Sturm sequences for a biaxial spin 6 in a field

A spin 6 has H = D(Sᶻ)² + bSᶻ + g[(S⁺)² + (S⁻)²]/2, in the sector of even Sᶻ. Enclose the two lowest levels E₀ and E₁ for
  (a) D = 2, b = −3, g = 1
  (b) D = 1, b = 2, g = 2
  (c) D = −2, b = −3, g = 1
  (d) D = 1, b = −1, g = 1

Bounds are rounded outwards (lower ones down, upper ones up), and square roots are rounded up. Percentages come from the rounded numbers as printed, and are rounded up.

(a) In the states with Sᶻ = 2k − 6, for k = 0 to 6, H is tridiagonal, and the squared element from k to k + 1 is cₖ = g²(k + 1)(2k + 1)(6 − k)(11 − 2k). The diagonal is d = (90, 44, 14, 0, 2, 20, 54), and c = (66, 270, 420, 420, 270, 66). With √c ≤ (8.2, 16.5, 20.5, 20.5, 16.5, 8.2), Gershgorin gives E₀ ≥ −41. Gaussian elimination writes H − E as a sum of squares, weighted by the pivots q₀ = d₀ − E and qₖ₊₁ = dₖ₊₁ − E − cₖ/qₖ. By Sylvester's law of inertia, as many are negative as there are levels below E. They are exact fractions, shown rounded:
E | pivots (rounded) | levels below E
−29 | 119.00, 72.45, 39.27, 18.31, 8.06, 15.49, 78.74 | 0
−28 | 118.00, 71.44, 38.22, 17.01, 5.31, −2.84, 105.21 | 1
−2 | 92.00, 45.28, 10.04, −39.84, 14.54, 3.43, 36.77 | 1
−1 | 91.00, 44.27, 8.90, −46.18, 12.09, −1.32, 104.84 | 2
So −29 < E₀ < −28 and −2 < E₁ < −1. E₁ − E₀ is 27 to within 3.8%.

(b) The diagonal is d = (24, 8, 0, 0, 8, 24, 48), and c = (264, 1080, 1680, 1680, 1080, 264). With √c ≤ (16.3, 32.9, 41, 41, 32.9, 16.3), Gershgorin gives E₀ ≥ −82.
E | pivots (rounded) | levels below E
−64 | 88.00, 69.00, 48.35, 29.25, 14.57, 13.86, 92.96 | 0
−63 | 87.00, 67.97, 47.11, 27.34, 9.55, −26.11, 121.11 | 1
−26 | 50.00, 28.72, −11.60, 170.77, 24.16, 5.30, 24.21 | 1
−25 | 49.00, 27.61, −14.11, 144.04, 21.34, −1.62, 236.20 | 2
So −64 < E₀ < −63 and −26 < E₁ < −25. E₁ − E₀ is 38 to within 2.7%.

(c) The diagonal is d = (−54, −20, −2, 0, −14, −44, −90), and c = (66, 270, 420, 420, 270, 66). With √c ≤ (8.2, 16.5, 20.5, 20.5, 16.5, 8.2), Gershgorin gives E₀ ≥ −98.2.
E | pivots (rounded) | levels below E
−92 | 38.00, 70.26, 86.16, 87.13, 73.18, 44.31, 0.51 | 0
−91 | 37.00, 69.22, 85.10, 86.06, 72.12, 43.26, −0.53 | 1
−57 | 3.00, 15.00, 37.00, 45.65, 33.80, 5.01, −46.17 | 1
−56 | 2.00, 3.00, −36.00, 67.67, 35.79, 4.46, −48.81 | 2
So −92 < E₀ < −91 and −57 < E₁ < −56. E₁ − E₀ is 35 to within 2.9%.

(d) The diagonal is d = (42, 20, 6, 0, 2, 12, 30), and c = (66, 270, 420, 420, 270, 66). With √c ≤ (8.2, 16.5, 20.5, 20.5, 16.5, 8.2), Gershgorin gives E₀ ≥ −41.
E | pivots (rounded) | levels below E
−30.2 | 72.20, 49.29, 30.72, 16.53, 6.79, 2.44, 33.10 | 0
−30.1 | 72.10, 49.18, 30.61, 16.38, 6.46, 0.29, −167.75 | 1
−8.2 | 50.20, 26.89, 4.16, −92.83, 14.72, 1.86, 2.78 | 1
−8.1 | 50.10, 26.78, 4.02, −96.41, 14.46, 1.42, −8.27 | 2
So −30.2 < E₀ < −30.1 and −8.2 < E₁ < −8.1. E₁ − E₀ is 22 to within 0.5%.